# A lower bound from sets of anticommuting Pauli strings: 6 electrons in 4 orbitals of NF at 1.13 Å

NF, with its nuclei 1.13 Å apart along z. We keep 6 electrons in 4 localized RHF/cc-pVTZ orbitals, and freeze the other 10. Filled in the mean field: 1 = px(F), 2 = πy(N–F), 3 = σ(N–F). Empty: 4 = σ*(N–F). Only the repulsion integrals that round to at least 30 millihartree in size are kept, and the mean field of the others is included in h.

H = Σ h_pq E_pq + ½ Σ (pq|rs) (E_pq E_rs − δ_qr E_ps), where E_pq = a†_p↑ a_q↑ + a†_p↓ a_q↓. It is defined by these rounded integrals, in units of 10 millihartree, with h_pq = h_qp and (pq|rs) = (qp|rs) = (rs|pq). Any others are zero.
h11 = −479, h22 = −461, h33 = −562, h44 = −330, h34 = 76
(11|11) = 95, (11|22) = 78, (11|33) = 80, (11|44) = 65, (22|22) = 80, (22|33) = 78, (22|44) = 65, (33|33) = 106, (33|44) = 84, (44|44) = 78
(12|12) = 4, (13|13) = 8, (14|14) = 3, (23|23) = 9, (24|24) = 3, (34|34) = 20
(11|34) = −20, (22|34) = −15, (33|34) = −12
(13|14) = −4, (23|24) = −3

Proved bounds are rounded outwards, and the gaps between them come from the printed numbers. Means, estimates and other approximate numbers below are rounded one at a time, so a list of them can miss its exact total in the last digit, and one that shows as zero may just be small. The bounds and gains that are used to compare choices come from unrounded coefficients, so a proof with rounded ones can differ from them. Choices that are combined are tuned again together, so their gains do not simply add.

The aim is to bound the lowest energy E with three up and three down electrons from below, mainly by using which terms of H anticommute.

## Pauli strings

Give each spin orbital a qubit, and write a string as its 4 up qubits, a dot and its 4 down qubits. The Jordan–Wigner mapping turns an occupation into (1 − Z)/2, and a hop a†_p a_q + a†_q a_p into (XZ…ZX + YZ…ZY)/2, running from p to q. With fixed numbers of up and down electrons, exchanging X and Y in a half that has an even number of each, as all of ours do, leaves a string's mean unchanged, and so does exchanging the two halves, in a ground state that is even or odd under reversing all spins. So we may add up the coefficients of such equivalent strings, and later use whichever of them is convenient. Then E is the mean, in that ground state, of
−1315.75 + 216 ZIII·IIII + 208 IZII·IIII + 285.5 IIZI·IIII + 90 IIIZ·IIII + 37 ZZII·IIII + 36 ZIZI·IIII + 31 ZIIZ·IIII + 23.75 ZIII·ZIII + 39 ZIII·IZII + 40 ZIII·IIZI + 32.5 ZIII·IIIZ + 34.5 IZZI·IIII + 31 IZIZ·IIII + 20 IZII·IZII + 39 IZII·IIZI + 32.5 IZII·IIIZ + 32 IIZZ·IIII + 26.5 IIZI·IIZI + 42 IIZI·IIIZ + 19.5 IIIZ·IIIZ + 77 IIXX·IIII + 16 ZIXX·IIII + 12 IZXX·IIII + 20 IIXX·ZIII + 15 IIXX·IZII + 12 IIXX·IIZI + 4 XXII·XXII + 8 XZXI·XZXI − 8 XZXI·XZZX + 3 XZZX·XZZX + 9 IXXI·IXXI − 6 IXXI·IXZX + 3 IXZX·IXZX + 20 IIXX·IIXX

Each string P has P² = 1, so 1 ± P = (1 ± P)²/2 is a square. Bounding every string by itself gives E ≥ −1315.75 − 1528.75 = −2844.5.

## A trial state

H is small enough to diagonalize numerically, so we use the ground state and its energy to choose a short trial state, allowing up to nine configurations and 36 determinants in all. For an upper bound, mix these configurations, where |2220⟩ means a†_1↑ a†_1↓ a†_2↑ a†_2↓ a†_3↑ a†_3↓ acting on the vacuum, and so on:
φ1 = |2220⟩
φ2 = |2202⟩
The determinant |2220⟩ has the energy −2·479 − 2·461 − 2·562 + 95 + 80 + 106 + 4·78 + 4·80 + 4·78 − 2·4 − 2·8 − 2·9 = −1821. By the Slater–Condon rules, the lower triangle of ⟨φi|H + 1821|φj⟩ is
φ1: 0
φ2: 20, 346
Take ψ = 20 φ1 − φ2. Then ⟨ψ|H + 1821|ψ⟩ = −454 and ⟨ψ|ψ⟩ = 401, so E ≤ −1821 − 454/401 ≤ −1822.13.

## Using the numbers of electrons

A term c P wastes |c| + c ⟨P⟩, which we work out, like the later slacks and sums of squares, from unrounded means. In ψ, the strings with only Z waste about 811.4, and the others waste 211.0. But the numbers of electrons are fixed, so
M↑ = 2 + ZIII·IIII + IZII·IIII + IIZI·IIII + IIIZ·IIII
is zero. So we can add ½ (M B + B M) for any B, which is the product M B without the pairs of strings that anticommute. Each string in B adds its coefficient to all its products with a single Z, so it can reduce several of them at once. We can also subtract a product (1 ± P)(1 ± P′) of commuting strings, which is a square, and wastes little if one factor nearly vanishes in ψ. We let B have a constant, each single Z and each hop with a nonzero (pq|rr), and allow every product in which P and P′ are single Z, or are ZZ that share a Z. We expect good multiples to cancel the strings whose signs are wrong for ψ, and to leave large ones with the right sign, as the next step will need those. To find the multiples, we don't use ψ, but look ahead, and tune them for a high bound together with sets of anticommuting strings of any size, with a small penalty on the products. We keep those multiples throughout, though others may suit single strings or pairs better. With multiples that were tuned numerically, together with anticommuting sets, adding
M↑ (−49 − 19 ZIII·IIII − 18 IZII·IIII − 17 IIZI·IIII − 12 IIIZ·IIII − 20 IIII·ZIII − 20 IIII·IZII − 26.5 IIII·IIZI − 12.5 IIII·IIIZ − 16 IIXX·IIII − 15 IIII·IIXX)
and subtracting
3.75(1 + ZIII·IIII)(1 + IIII·ZIII) + 4(1 − IIIZ·IIII)(1 − IIII·IIIZ) + 3(1 + IIZZ·IIII)(1 + IIZI·IIIZ)
leaves the constant −1490.5 and these strings.

| string | coefficient | mean in ψ |
| --- | --- | --- |
| ZIII·IIII | 81.5 | −1.00 |
| IZII·IIII | 83 | −1.00 |
| IIZI·IIII | 149.5 | −1.00 |
| ZIII·IZII | −1 | 1.00 |
| ZIII·IIZI | −6.5 | 1.00 |
| IZZI·IIII | −0.5 | 1.00 |
| IZIZ·IIII | 1 | −1.00 |
| IZII·IIZI | −7.5 | 1.00 |
| IIXX·IIII | 15 | 0.00 |
| IZXX·IIII | −4 | 0.00 |
| IIXX·ZIII | 5 | 0.00 |
| IIXX·IIZI | −3 | 0.00 |
| IIXX·IIIZ | −15 | 0.00 |
| XXII·XXII | 4 | 0.00 |
| XZXI·XZXI | 8 | 0.00 |
| XZXI·XZZX | −8 | 0.00 |
| XZZX·XZZX | 3 | 0.00 |
| IXXI·IXXI | 9 | 0.00 |
| IXXI·IXZX | −6 | 0.00 |
| IXZX·IXZX | 3 | 0.00 |
| IIXX·IIXX | 20 | −0.10 |

The products waste about 0.0. Now the strings with only Z waste about 0.8 and the others 101.0, and bounding each by itself gives E ≥ −1490.5 − 433.5 = −1924.

## Pairs of anticommuting strings

Two strings anticommute when the number of places at which they have different letters, neither of them I, is odd. If all the strings in A = Σ c P anticommute with each other, their cross terms cancel and A² = Σ c². So for any r ≥ √(Σ c²), r + A ≥ (r + A)²/2r ≥ 0, and the whole set costs r in place of Σ |c|. We take r to be that root, rounded up. A small term x that joins a large term z then adds only about x²/2z. So we expect a string whose mean is small to do best with a partner that is large and already has the right sign. A large string can be divided among several sets, and it is best divided in proportion to the sizes of its partners.

Searching numerically through the 135 inequivalent pairs for the best bound, and then dropping any that add little, gives these.

| set | r | slack in ψ |
| --- | --- | --- |
| 38 IIZI·IIII + 15 IIXX·IIII | 40.86 | 3.05 |
| 10.1 IIZI·IIII − 4 IZXX·IIII | 10.87 | 0.82 |
| 12.7 IIZI·IIII + 5 IIXX·ZIII | 13.65 | 1.01 |
| 7.6 IIZI·IIII − 3 IIXX·IIZI | 8.18 | 0.62 |
| 38 IIZI·IIII − 15 IIXX·IIIZ | 40.86 | 3.05 |
| 15.1 IZII·IIII + 4 XXII·XXII | 15.63 | 0.53 |
| 34.3 ZIII·IIII + 8 XZXI·YZYI | 35.23 | 0.93 |
| 34.3 ZIII·IIII − 8 XZXI·YZZY | 35.23 | 0.93 |
| 12.9 ZIII·IIII + 3 XZZX·YZZY | 13.25 | 0.35 |
| 34 IZII·IIII + 9 IXXI·IYYI | 35.18 | 1.18 |
| 22.6 IZII·IIII − 6 IXXI·IYZY | 23.39 | 0.79 |
| 11.3 IZII·IIII + 3 IXZX·IYZY | 11.7 | 0.40 |
| 43.1 IIZI·IIII + 17 IIXX·IIYY | 46.34 | 1.76 |
| −7.5 IZII·IIZI + 3 IIXX·IIYY | 8.08 | 0.32 |

That leaves, outside any set,
−ZIII·IZII − 6.5 ZIII·IIZI − 0.5 IZZI·IIII + IZIZ·IIII
whose sizes add up to 9, with a slack of about 0.04 in ψ.
Hence E ≥ −1490.5 − 40.86 − 10.87 − 13.65 − 8.18 − 40.86 − 15.63 − 35.23 − 35.23 − 13.25 − 35.18 − 23.39 − 11.7 − 46.34 − 8.08 − 9 = −1837.95.

## Larger sets

The same square shows that the means of anticommuting strings obey the uncertainty relation Σ ⟨P⟩² ≤ 1. The bound above, with its best shares, would be reached if each string had the mean −c/r of its set, or ±1 outside any set. A larger set can help only if those means break the relation. Repeat the numerical search, with sets of any size. Its result includes eight larger sets. The table has the three with the largest r, and for comparison four random sets, cut to their three largest strings. The last column is what each would add alone to the pairs' bound (computed, not proved).

| source | strings | means that reach the bound | their sum of squares | the same sum in ψ | gain |
| --- | --- | --- | --- | --- | --- |
| the search | IZII·IIII, XXII·XXII, IXXI·IYYI, IXXI·IYZY | −0.97, −0.26, −0.26, 0.26 | 1.13 | 1.00 | 1.6 |
| the search | ZIII·IIII, XXII·XXII, XZXI·YZZY, XZZX·YZZY | −0.97, −0.26, 0.23, −0.23 | 1.12 | 1.00 | 1.3 |
| the search | IIZI·IIII, IIXX·IIIZ, YZYI·XZXI, XZXI·XZZX, IIXX·IIXX | −0.93, 0.37, −0.23, 0.23, −0.37 | 1.24 | 1.00 | 4.7 |
| random | IIZI·IIII, XZXI·XZXI, IYYI·IXXI | −0.93, −0.23, −0.26 | 0.98 | 0.99 | 0.0 |
| random | IIXX·ZIII, IIZI·IIXX, YZZY·XZZX | −0.37, 0.37, −0.23 | 0.32 | 0.00 | 0.0 |
| random | XZXI·XZXI, XZXI·XZZX, IXXI·IYYI | −0.23, 0.23, −0.26 | 0.17 | 0.00 | 0.0 |
| random | XZXI·XZXI, XZZX·YZYI, IIXX·IIYY | −0.23, 0.23, −0.37 | 0.24 | 0.01 | 0.0 |

In full, that search gives these sets.

| set | r | slack in ψ |
| --- | --- | --- |
| 81.5 ZIII·IIII + 1.9 XXII·XXII − 3.1 XZXI·YZZY + 3 XZZX·YZZY | 81.64 | 0.14 |
| 12.4 IIZI·IIII − 4 IZXX·IIII + 0.7 YZYI·XZXI + 0.7 IXXI·IXXI | 13.07 | 0.73 |
| 7.4 IIZI·IIII + 2.4 IIXX·ZIII + 0.4 XZXI·XZXI + 0.4 IYYI·IXXI | 7.8 | 0.44 |
| 83 IZII·IIII + 1.9 XXII·XXII + 4.4 IXXI·IYYI − 3.4 IXXI·IYZY | 83.21 | 0.21 |
| 47.2 IIZI·IIII + 15 IIXX·IIII + 2.8 YZYI·XZXI − 1.9 YZYI·XZZX + 2.7 IYYI·IYYI − 2 IYYI·IYZY | 49.76 | 2.80 |
| −7.5 IZII·IIZI + 2.6 ZIII·IIXX + 0.2 XXII·XXII − 0.3 YZZY·XZXI + 3 IYZY·IXZX | 8.5 | 1.04 |
| 68.7 IIZI·IIII − 15 IIXX·IIIZ + 4.1 YZYI·XZXI − 2.7 XZXI·XZZX + 16.7 IIXX·IIXX | 72.45 | 2.43 |
| 13.8 IIZI·IIII − 3 IIXX·IIZI + 0.8 IXXI·IXXI − 0.6 IYYI·IXZX + 3.3 IIXX·IIYY | 14.54 | 0.48 |

That leaves, outside any set,
−ZIII·IZII − 6.5 ZIII·IIZI − 0.5 IZZI·IIII + IZIZ·IIII
whose sizes add up to 9, with a slack of about 0.04 in ψ.
Hence E ≥ −1490.5 − 81.64 − 13.07 − 7.8 − 83.21 − 49.76 − 8.5 − 72.45 − 14.54 − 9 = −1830.47.

## Result

So −1830.47 ≤ E ≤ −1822.13 is proved for this Hamiltonian. The window is 8.34 wide (about 83 millihartree). Diagonalizing in floating point gives E ≈ −1822.21, which isn't part of the proof.

# The same method for one N–F σ bond and two lone pairs of NF at 2.95 Å

NF, with its nuclei 2.95 Å apart along z. We keep 6 electrons in 4 localized RHF/cc-pVTZ orbitals, and freeze the other 10. Filled in the mean field: 1 = px(F), 2 = py(F), 3 = σ(N–F). Empty: 4 = σ*(N–F). Only the repulsion integrals that round to at least 30 millihartree in size are kept, and the mean field of the others is included in h.

H = Σ h_pq E_pq + ½ Σ (pq|rs) (E_pq E_rs − δ_qr E_ps), where E_pq = a†_p↑ a_q↑ + a†_p↓ a_q↓. It is defined by these rounded integrals, in units of 10 millihartree, with h_pq = h_qp and (pq|rs) = (qp|rs) = (rs|pq). Any others are zero.
h11 = −419, h22 = −418, h33 = −337, h44 = −218, h34 = 122
(11|11) = 89, (11|22) = 80, (11|33) = 61, (11|44) = 35, (22|22) = 89, (22|33) = 61, (22|44) = 35, (33|33) = 56, (33|44) = 42, (44|44) = 54
(12|12) = 4, (13|13) = 3, (23|23) = 3, (34|34) = 22
(11|34) = −27, (22|34) = −27, (33|34) = −16, (44|34) = 8

The aim is to bound the lowest energy E with three up and three down electrons from below, mainly by using which terms of H anticommute.

## Pauli strings

Give each spin orbital a qubit, and write a string as its 4 up qubits, a dot and its 4 down qubits. With fixed numbers of up and down electrons, exchanging X and Y in a half that has an even number of each, as all of ours do, leaves a string's mean unchanged, and so does exchanging the two halves, in a ground state that is even or odd under reversing all spins. So we may add up the coefficients of such equivalent strings, and later use whichever of them is convenient. Then E is the mean, in that ground state, of
−1022 + 202 ZIII·IIII + 201 IZII·IIII + 159 IIZI·IIII + 90 IIIZ·IIII + 38 ZZII·IIII + 29 ZIZI·IIII + 17.5 ZIIZ·IIII + 22.25 ZIII·ZIII + 40 ZIII·IZII + 30.5 ZIII·IIZI + 17.5 ZIII·IIIZ + 29 IZZI·IIII + 17.5 IZIZ·IIII + 22.25 IZII·IZII + 30.5 IZII·IIZI + 17.5 IZII·IIIZ + 10 IIZZ·IIII + 14 IIZI·IIZI + 21 IIZI·IIIZ + 13.5 IIIZ·IIIZ + 128 IIXX·IIII + 27 ZIXX·IIII + 27 IZXX·IIII + 27 IIXX·ZIII + 27 IIXX·IZII + 16 IIXX·IIZI − 8 IIXX·IIIZ + 4 XXII·XXII + 3 XZXI·XZXI + 3 IXXI·IXXI + 22 IIXX·IIXX

Bounding every string by itself gives E ≥ −1022 − 1314 = −2336.

## A trial state

H is small enough to diagonalize numerically, so we use the ground state and its energy to choose a short trial state, allowing up to nine configurations and 36 determinants in all. For an upper bound, mix these configurations, where |22↑↓⟩ means a†_1↑ a†_1↓ a†_2↑ a†_2↓ a†_3↑ a†_4↓ acting on the vacuum, and so on:
φ1 = |2220⟩
φ2 = |2202⟩
φ3 = |22↑↓⟩ − |22↓↑⟩
The determinant |2220⟩ has the energy −2·419 − 2·418 − 2·337 + 89 + 89 + 56 + 4·80 + 4·61 + 4·61 − 2·4 − 2·3 − 2·3 = −1326. By the Slater–Condon rules, the lower triangle of ⟨φi|H + 1326|φj⟩ is
φ1: 0
φ2: 22, 40
φ3: −4, 44, 58
Take ψ = 10 φ1 − 7 φ2 + 4 φ3. Then ⟨ψ|H + 1326|ψ⟩ = −2976 and ⟨ψ|ψ⟩ = 181, so E ≤ −1326 − 2976/181 ≤ −1342.44.

## Using the numbers of electrons

A term c P wastes |c| + c ⟨P⟩, which we work out, like the later slacks and sums of squares, from unrounded means. In ψ, the strings with only Z waste about 730.1, and the others waste 263.5. But the numbers of electrons are fixed, so
M↑ = 2 + ZIII·IIII + IZII·IIII + IIZI·IIII + IIIZ·IIII
is zero. So we can add ½ (M B + B M) for any B, which is the product M B without the pairs of strings that anticommute. With multiples that were tuned numerically, together with anticommuting sets, adding
M↑ (−100 − 19 ZIII·IIII − 19 IZII·IIII − 10 IIZI·IIII + 1.5 IIIZ·IIII − 20 IIII·ZIII − 20 IIII·IZII − 14 IIII·IIZI − 5.5 IIII·IIIZ − 27 IIXX·IIII − 27 IIII·IIXX)
and subtracting
2.25(1 + ZIII·IIII)(1 + IIII·ZIII) + 8(1 + ZIII·IIII)(1 − IIII·IIIZ) + 2.25(1 + IZII·IIII)(1 + IIII·IZII) + 8(1 + IZII·IIII)(1 − IIII·IIIZ) + (1 − IIIZ·IIII)(1 − IIII·IIIZ) + 1.5(1 + IIZZ·IIII)(1 + IIZI·IIIZ)
leaves the constant −1291.5 and these strings.

| string | coefficient | mean in ψ |
| --- | --- | --- |
| ZIII·IIII | 11.5 | −1.00 |
| IZII·IIII | 10.5 | −1.00 |
| IIZI·IIII | 11 | −0.28 |
| ZIII·IIZI | −3.5 | 0.28 |
| IZII·IIZI | −3.5 | 0.28 |
| IIIZ·IIIZ | 5.5 | 0.65 |
| IIXX·IIII | 20 | 0.13 |
| IIXX·IIZI | −11 | −0.75 |
| IIXX·IIIZ | −35 | 0.75 |
| XXII·XXII | 4 | 0.00 |
| XZXI·XZXI | 3 | 0.00 |
| IXXI·IXXI | 3 | 0.00 |
| IIXX·IIXX | 22 | −0.60 |

The products waste about 1.1. Now the strings with only Z waste about 22.0 and the others 69.5, and bounding each by itself gives E ≥ −1291.5 − 143.5 = −1435.

## Pairs of anticommuting strings

Searching numerically through the 40 inequivalent pairs for the best bound, and then dropping any that add little, gives these.

| set | r | slack in ψ |
| --- | --- | --- |
| 11 IIZI·IIII + 11.4 IIXX·IIII | 15.85 | 14.26 |
| −3.5 ZIII·IIZI − 5.5 IIZI·IIXX | 6.52 | 9.67 |
| −3.5 IZII·IIZI − 5.5 IIZI·IIXX | 6.52 | 9.67 |
| 5.5 IIIZ·IIIZ − 5.3 IIIZ·IIXX | 7.64 | 7.21 |
| 8.6 IIXX·IIII − 8.4 IIIZ·IIXX | 12.03 | 6.86 |
| 6 IZII·IIII + 4 XXII·XXII | 7.22 | 1.22 |
| 11.5 ZIII·IIII + 3 XZXI·YZYI | 11.89 | 0.39 |
| 4.5 IZII·IIII + 3 IXXI·IYYI | 5.41 | 0.91 |
| −21.3 IIXX·IIIZ + 22 IIXX·IIXX | 30.63 | 1.50 |

Hence E ≥ −1291.5 − 15.85 − 6.52 − 6.52 − 7.64 − 12.03 − 7.22 − 11.89 − 5.41 − 30.63 = −1395.21.

## Larger sets

Repeat the numerical search, with sets of any size. Its result includes five larger sets. The table has the three with the largest r, and for comparison four random sets, cut to their three largest strings. The last column is what each would add alone to the pairs' bound (computed, not proved).

| source | strings | means that reach the bound | their sum of squares | the same sum in ψ | gain |
| --- | --- | --- | --- | --- | --- |
| the search | IIIZ·IIIZ, IIXX·IIII, IIIZ·IIXX | −0.72, −0.72, 0.70 | 1.52 | 1.00 | 2.9 |
| the search | IIZI·IIII, IIXX·IIIZ, YZYI·XZXI, IIXX·IIXX | −0.70, 0.70, −0.25, −0.72 | 1.55 | 1.00 | 5.3 |
| the search | ZIII·IIII, XXII·XXII, XZXI·YZYI | −0.97, −0.55, −0.25 | 1.31 | 1.00 | 1.1 |
| random | IIZI·IIII, IIXX·IIIZ, YZYI·XZXI | −0.70, 0.70, −0.25 | 1.03 | 0.64 | 0.0 |
| random | ZIII·IIZI, IIII·IIXX, IXXI·IYYI | 0.54, −0.72, −0.55 | 1.11 | 0.10 | 0.0 |
| random | ZIII·IIZI, XXII·XXII, IXXI·IYYI | 0.54, −0.55, −0.55 | 0.90 | 0.08 | 0.0 |
| random | IIXX·IIII, IIZI·IIXX, YZYI·XZXI | −0.72, 0.84, −0.25 | 1.29 | 0.58 | 0.4 |

In full, that search gives these sets.

| set | r | slack in ψ |
| --- | --- | --- |
| 5.5 IIIZ·IIIZ + 20 IIXX·IIII − 19.2 IIIZ·IIXX | 28.27 | 20.05 |
| 11.5 ZIII·IIII + 4 XXII·XXII + 0.9 XZXI·YZYI | 12.21 | 0.71 |
| 11 IIZI·IIII − 15.8 IIXX·IIIZ + 1.6 YZYI·XZXI + 12.8 IIXX·IIXX | 23.18 | 0.57 |
| −3.5 IZII·IIZI − 4.8 IIZI·IIXX + 0.5 XZXI·XZXI + 4 IIXX·IIYY | 7.18 | 7.41 |
| −3.5 ZIII·IIZI − 6.2 IIZI·IIXX + 3 IXXI·IXXI + 5.2 IIXX·IIYY | 9.32 | 9.89 |

That leaves, outside any set,
10.5 IZII·IIII
whose sizes add up to 10.5, with a slack of about 0.00 in ψ.
Hence E ≥ −1291.5 − 28.27 − 12.21 − 23.18 − 7.18 − 9.32 − 10.5 = −1382.16.

## Result

So −1382.16 ≤ E ≤ −1342.44 is proved for this Hamiltonian. The window is 39.72 wide (about 397 millihartree). Diagonalizing in floating point gives E ≈ −1342.51, which isn't part of the proof.